Ground-state phase diagram of the Ising model on the bcc lattice

The infinite bcc lattice consists of the integer points (x, y, z) with all three coordinates even or all odd, with metric R² = x² + y² + z². Each site has a spin σ = ±1, and H = Σ J σᵢσⱼ + Σ Y σᵢσⱼσₖσₗ, counting each pair once, with couplings labelled by symmetry class. Y acts on every image of the tetrahedron (0,0,0), (2,0,0), (1,−1,1), (1,1,1) (6 per site).

class | R² | example | pairs per site
1 | 3 | (0,0,0) to (1,1,1) | 4

Bound the ground-state energy per site, E₀, for all real J₁ and Y.

With spatial averages C = ⟨σᵢσⱼ⟩ and U = ⟨σᵢσⱼσₖσₗ⟩, the energy per site is E = 4J₁C₁ + 6YU. An inequality that holds in every state of a small cluster can be averaged over all the cluster's symmetry images. That makes it a linear constraint on these moments in any configuration, periodic or not. Below, a, b, c, … are the values on a cluster's sites, in order, and brackets give the classes of their pairs.

On the tetrahedron a (0,0,0), b (2,0,0), c (1,−1,1), d (1,1,1), add these lines, whose means follow the arrows:
  −(ac + ad + bc + bd) → −4C₁
  2abcd → 2U
Over 2⁴ states the least sum is −2, so L₁ = 1 − 2C₁ + U ≥ 0.
On the sites of L₁, add:
  ac + ad + bc + bd → 4C₁
  2abcd → 2U
Over 2⁴ states the least sum is −2, so L₂ = 1 + 2C₁ + U ≥ 0.

These, with the obvious 1 − U ≥ 0, enclose a polygon with 3 vertices. As E is linear, its least value at a vertex bounds E₀ from below.

vertex | k with Lₖ = 0 | C₁ | U | E
I | 1 | 1 | 1 | 4J₁ + 6Y
II | 2 | −1 | 1 | 6Y − 4J₁
III | 1, 2 | 0 | −1 | −6Y

Periodic structures realize these:
I: σ = +1 everywhere.
II: σ = −1 only where x ≡ 0 mod 2 (2-site cell, B2 order).
III: σ = −1 only where x + y + z ≡ 0 mod 4 (4-site cell, D0₃ order).

As all 3 are realized, the bound is always exact. A realized vertex is a ground state wherever no adjacent vertex (in brackets) is lower:
I: J₁ ≤ 0 (II), J₁ + 3Y ≤ 0 (III).
II: J₁ ≥ 0 (I), J₁ ≥ 3Y (III).
III: J₁ + 3Y ≥ 0 (I), 3Y ≥ J₁ (II).

The last table starts from the box in which each moment has its own range, and admits the Lₖ by cluster size. It counts the region's vertices and those that a structure realizes. The searches whose results were kept took 1 s.

inequalities | vertices | realized | relative area
none | 4 | 2 | 2.00
up to 4 sites | 3 | 3 | 1.00